Band minimum with anisotropic spin–orbit coupling, in a rectangular lattice with plane group p2gg

A spin-½ particle in the infinite plane has H = p² + 0.8 p₁σy − 0.4 p₂σx + V, where p₁ and p₂ are the components of −i∇ along ∇x and across it (on the side of ∇y), and

V = C₁ − C₂
C₁ = cos x cos y
C₂ = sin 2x sin y

The coordinates are the phases bᵢ·r of the cell's reciprocal basis, so ∇² = ∂x² + 2∂y², with energies in units of ħ²b₁²/2m. Reciprocal vectors G = (h, j) have integer entries, and |G|² = h² + 2j². Bound its least energy E₁ over all Bloch vectors.

Bounds are rounded outwards (lower ones down, upper ones up), and squared distances are rounded up. Percentages come from the printed numbers.

Term by term V ≥ −(1×1 + 1×1) = −2, and subdividing the cell proves V ≥ v = −1.26. First bound E₀, the least energy of p² + V, whose eigenfunction is positive and so fully symmetric.

function | t = p² | mean square
f₁ = 1 | 0 | 1
f₂ = cos x cos y | 3 | 1/4
f₃ = cos 2x | 4 | 1/2
f₄ = sin 2x sin y | 6 | 1/4
f₅ = cos 2y | 8 | 1/2
f₆ = sin x sin 2y | 9 | 1/4
f₇ = cos 2x cos 2y | 12 | 1/4
f₈ = sin 3x sin 2y | 17 | 1/4

C₁f₁ = f₂
C₂f₁ = f₄
Vf₁ = f₂ − f₄
C₁f₂ = (1/4) f₁ + (1/4) f₃ + (1/4) f₅ + (1/4) f₇
C₂f₂ = (1/4) f₆ + (1/4) f₈
Vf₂ = 0.25 f₁ + 0.25 f₃ + 0.25 f₅ − 0.25 f₆ + 0.25 f₇ − 0.25 f₈

Orthogonal to f₁ and f₂, p² + V ≥ t + v ≥ 4 − 1.26 = 2.74. So E = −0.134 is a lower bound if the Schur complement of p² + V − E on f₁ and f₂ is nonnegative. Each other function lowers that by at most the product of its couplings over t + v − E, which leaves [[a, b], [b, c]], with
a = 0.134 − 0.25/4.874 ≥ 0.0827
c = 0.7835 − 0.03125/2.874 − 0.03125/6.874 − 0.015625/7.874 − 0.015625/10.874 − 0.015625/15.874 ≥ 0.7636
b = 0.25
As a > 0 and ac ≥ b², E₀ ≥ −0.134. From above, f₁ + u f₂ has energy (0.5 u + 0.75 u²)/(1 + 0.25 u²), and u = −0.32 gives E₀ ≤ −0.081. More functions give −0.1227 ≤ E₀ ≤ −0.1226.

Without V the least energy is min [p² − 0.8 |p|] = −0.16, so E₁ ≥ −1.420. Multiplying the minimizing spinor plane wave by that eigenfunction gives E₁ ≤ E₀ − 0.16 ≤ −0.282. Completing squares, H = (p₁ + 0.4σy)² + (p₂ − 0.2σx)² − 0.2 + V. A gauge field, even a matrix one, can't bring the kinetic energy below that of the spinor's modulus, so this diamagnetic inequality gives E₁ ≥ E₀ − 0.2 ≥ −0.323. Or give a share s of p² to the spin terms and the rest to V, and add the two parts' least energies. These rows include the best of s = 0.1, 0.2, …, 0.9:

s | spin part ≥ | lattice part ≥ | E₁ ≥
0.4 | −0.400 | −0.198 | −0.598
0.6 | −0.267 | −0.282 | −0.549
0.8 | −0.200 | −0.461 | −0.661

V's symmetries, with the spin turned to match, and time reversal leave 1/4 of the zone, a quadrilateral with corners Γ = (0, 0), X = (1/2, 0), Y = (0, 1/2) and S = (1/2, 1/2). Keep 130 spinor waves, and use H ≥ p² − 0.8 |p| − 1.26 on the rest, with |p| ≥ |G| − max |k|, in a Schur complement at energy 0.8, to get a lower matrix. Cut the domain into cells, and let μ be the lower matrix's least eigenvalue at k, which is at most the lowest band there. For any point c, μ − |k − c|² is concave in k, so its least value at the corners bounds the whole cell. With rounded entries, eight triangles give E₁ ≥ −0.288:

corners | μ there | c | squared distance to c | least difference
Γ, Y, S | −0.136, 0.026, 0.086 | (0.18, 0.18) | 0.098, 0.238, 0.308 | −0.234
Γ, (1/4, 0), (1/4, 1/4) | −0.136, −0.265, −0.191 | (0.25, 0.05) | 0.068, 0.005, 0.080 | −0.271
(1/4, 0), (3/8, 0), (3/8, 1/8) | −0.265, −0.286, −0.264 | (0.38, 0.02) | 0.018, 0.001, 0.023 | −0.287
(1/4, 0), (3/8, 1/8), (1/4, 1/4) | −0.265, −0.264, −0.191 | (0.31, 0.06) | 0.011, 0.013, 0.076 | −0.277
(1/4, 1/4), (3/8, 1/8), (1/2, 1/4) | −0.191, −0.264, −0.185 | (3/8, 1/8) | 0.047, 0, 0.047 | −0.264
(1/4, 1/4), (1/2, 1/4), S | −0.191, −0.185, 0.086 | (0.36, 0.25) | 0.013, 0.020, 0.145 | −0.205
(3/8, 0), X, (3/8, 1/8) | −0.286, −0.277, −0.264 | (0.4, 0.02) | 0.002, 0.011, 0.023 | −0.288
(3/8, 1/8), X, (1/2, 1/4) | −0.264, −0.277, −0.185 | (0.45, 0.05) | 0.017, 0.008, 0.083 | −0.285

Ritz's value at about (0.400, 0), found by the bisection below, gives E₁ ≤ −0.285942. The slack is the distance to the best upper bound, as a share of E₀ − E₁ ≈ 0.163. Now bisect the worst cell repeatedly, each half keeping its parent's bound if that is better. Here the corner values and distances aren't rounded.

method | E₁ ≥ | slack | time
diamagnetic | −0.323 | 23% | –
sharing, s = 0.6 | −0.549 | 161% | –
two triangles | −0.298 | 7.4% | 20 ms
eight triangles | −0.28688 | 0.58% | 0.1 s
30 triangles | −0.285944 | 0.0012% | 0.5 s

So −0.285944 ≤ E₁ ≤ −0.285942. At Γ the band is at least −0.136, so the minimum isn't there. The spin terms gain between 1.02 and 1.03 times what they do without V. At other couplings:

spin–orbit terms times | E₀ − E₁ | without V | a near-best k
0.5 | [0.040, 0.041] | 0.040 | (0.20, 0)
1 | [0.163, 0.164] | 0.160 | (0.40, 0)
1.5 | [0.367, 0.368] | 0.360 | (0.40, 0)